Barta's bound for the XXZ model on a pair of 5-rings joined by one bond

For 10 spins 1/2, H = Σ (−SᵢˣSⱼˣ − SᵢʸSⱼʸ + SᵢᶻSⱼᶻ) over 11 bonds: 1–2, 1–5, 1–6, 2–3, 3–4, 4–5, 6–7, 6–10, 7–8, 8–9, 9–10. Bound the lowest energy E with total Sᶻ = 0, and the step from E to the lowest energy with Sᶻ = 1.

Bounds are rounded outwards (lower ones down, upper ones up) unless marked “about”. Errors and the step's range come from the printed bounds.

Every exchange element is −1/2, though the graph has odd loops, so E ≥ min Hψ/ψ for any ψ > 0 on the 252 configurations with 5 spins down. If a counts antiparallel bonds, ψ = 1 has Hψ/ψ = 2.75 − a. As a is at most 9 and averages 11×2×5×5/(10×9) = 55/9, −6.25 ≤ E ≤ −3.361.

Take ψ = tᵃ with t = 1.35. Exchanging an antiparallel bond's spins adds −½t^(the change in a) to the diagonal energy. The worst configuration at each a:
a | configurations | down spins of the worst | Hψ/ψ
9 | 26 | {1,2,4,7,9} | −1.75 − ½(3 + 2t⁻¹ + 4t⁻²) ≥ −5.089
8 | 24 | {1,3,4,6,8} | −1.25 − ½(t + 3 + 3t⁻¹ + t⁻²) ≥ −4.811
7 | 52 | {1,2,5,7,9} | −0.75 − ½(3t² + 1 + t⁻¹ + 2t⁻²) ≥ −4.903
6 | 48 | {1,2,3,6,8} | −0.25 − ½(t³ + t² + t + 1 + t⁻¹ + t⁻²) ≥ −4.212
5 | 60 | {1,2,5,8,9} | 0.25 − ½(t⁴ + 4t²) ≥ −5.056
4 | 40 | {1,2,3,6,7} | 0.75 − ½(2t³ + 2t²) ≥ −3.533
1 | 2 | {1…5} | 2.25 − ½(t⁴) ≥ 0.589
So E ≥ −5.089. Raising t worsens the row a = 5, and lowering it a = 9. Numerically, those values of a hold 2.1% and 51% of the true state's weight.

For comparison, H is half the sum of the stars of 2 and 3 bonds around every site, with the minima −(2 + 2)/4 and −(3 + 2)/4, so E ≥ ½(−8×1 − 2×1.25) = −5.25.

The eigenvector certifies −4.61218 ≤ E ≤ −4.61217. Barta's and Rayleigh's bounds, each optimized, with parameters counted after symmetry and errors relative to that upper end:
  tᵃ (1 parameter): −5.083 (10%) and −4.518 (2.0%)
  a factor per bond (4 parameters): −4.791 (3.9%) and −4.563 (1.1%)
  + pairs at distance 2 (8 parameters): −4.697 (1.8%) and −4.6090 (0.069%)
  + all pairs (9 parameters): −4.680 (1.5%) and −4.6093 (0.062%)
Rayleigh's best t is about 1.556, and at its unrounded value Barta's bound is about −7.5.

With 4 spins down, such functions give [−4.511, −4.4195]. So by them alone the step lies between −4.511 + 4.6093 = 0.0983 and −4.4195 + 4.68 = 0.2605. That sector's eigenvector certifies [−4.42223, −4.42222], and the two eigenvectors narrow the difference to [0.18994, 0.18996].